Inner projections for Hooke's atom

Two electrons in ℝ³ have H = ½(p₁² + p₂² + r₁² + r₂²) + V in oscillator units, with V = 0.8/r at distance r. In atomic units that is ω = 25/16. E is the second level with relative angular momentum 2 (a singlet) and an unexcited centre of mass.

Bounds are rounded outwards (lower ones down, upper ones up). Gaps come from the printed numbers.

Write the state as f(r) times the free r² exp(−r²/4). On f, H = 5 + K + V, and means ⟨…⟩ have the weight r⁶ exp(−r²/2). Here Krᵏ = k rᵏ − k(k + 5) rᵏ⁻², so Kr = −6/r + r and Kr² = −14 + 2r². Its levels are 0, 2, 4, 6, … ⟨Krᵏ⟩ = 0 and ⟨r⟩ = μ = (16/5)√(2/π) ≈ 2.553231 give ⟨r⁻¹⟩ = (1/6)μ, ⟨r²⟩ = 7, ⟨r³⟩ = 8μ, ⟨r⁴⟩ = 63 and ⟨r⁵⟩ = 80μ.

Schwarz's inequality gives V ≥ |g⟩⟨g|/⟨g²/V⟩ for any g. Choosing g = (K − ε)f makes this weaker repulsion solvable: it lifts as many of K's levels above ε as the quadratic form G = ⟨fg⟩ + ⟨g²/V⟩ has negative directions. Try f = 1 − (1/7)r², with Kf = 2 − (2/7)r² and 1/V = r/0.8:
⟨f²⟩ = ⟨1 − (2/7)r² + (1/49)r⁴⟩ = 1 − 2 + 9/7 = 2/7
⟨rf²⟩ = ⟨r − (2/7)r³ + (1/49)r⁵⟩ = μ − (16/7)μ + (80/49)μ = (17/49)μ.
So G ≈ 1.1073(ε − 2)² − 0.28571(ε − 2), negative from 2.000 to 2.258. Hence E − 5 ≥ 2.258.

At ε = 2.309, one of two levels must be lifted:
f = 1 + 0.293r − 0.245r²
g = −1.758/r + 1.121 − 0.383537r + 0.075705r²
⟨fg⟩ ≈ ⟨−1.758/r + 0.605906 + 0.375626r − 0.3113163r² + 0.1161481r³ − 0.01854773r⁴⟩ ≈ −0.15843
⟨g²/V⟩ ≈ ⟨3.863205/r − 4.926795 + 3.256446r − 1.407586r² + 0.3960391r³ − 0.07258917r⁴ + 0.007164059r⁵⟩ ≈ 0.15814.
G ≈ −0.00029 < 0, so E − 5 ≥ 2.309. Bazley's projection on 2, 3, 4, 8 and 16 of K's eigenfunctions gives 2.276, 2.301, 2.3078, 2.31214 and 2.31278.

Building f from the first n of 1, r, r², …, with Rayleigh–Ritz in the same, encloses E − 5. Gaps are relative to V's shift of this level, about 0.313.
n | lower | upper | gap | time
3 | 2.3096 | 2.3132 | 1.2% | 10 ms
4 | 2.312856 | 2.312884 | 0.0089% | 10 ms
6 | 2.312881728 | 2.312881747 | 6.1×10⁻⁶% | 20 ms
So 7.312881728 ≤ E ≤ 7.312881747.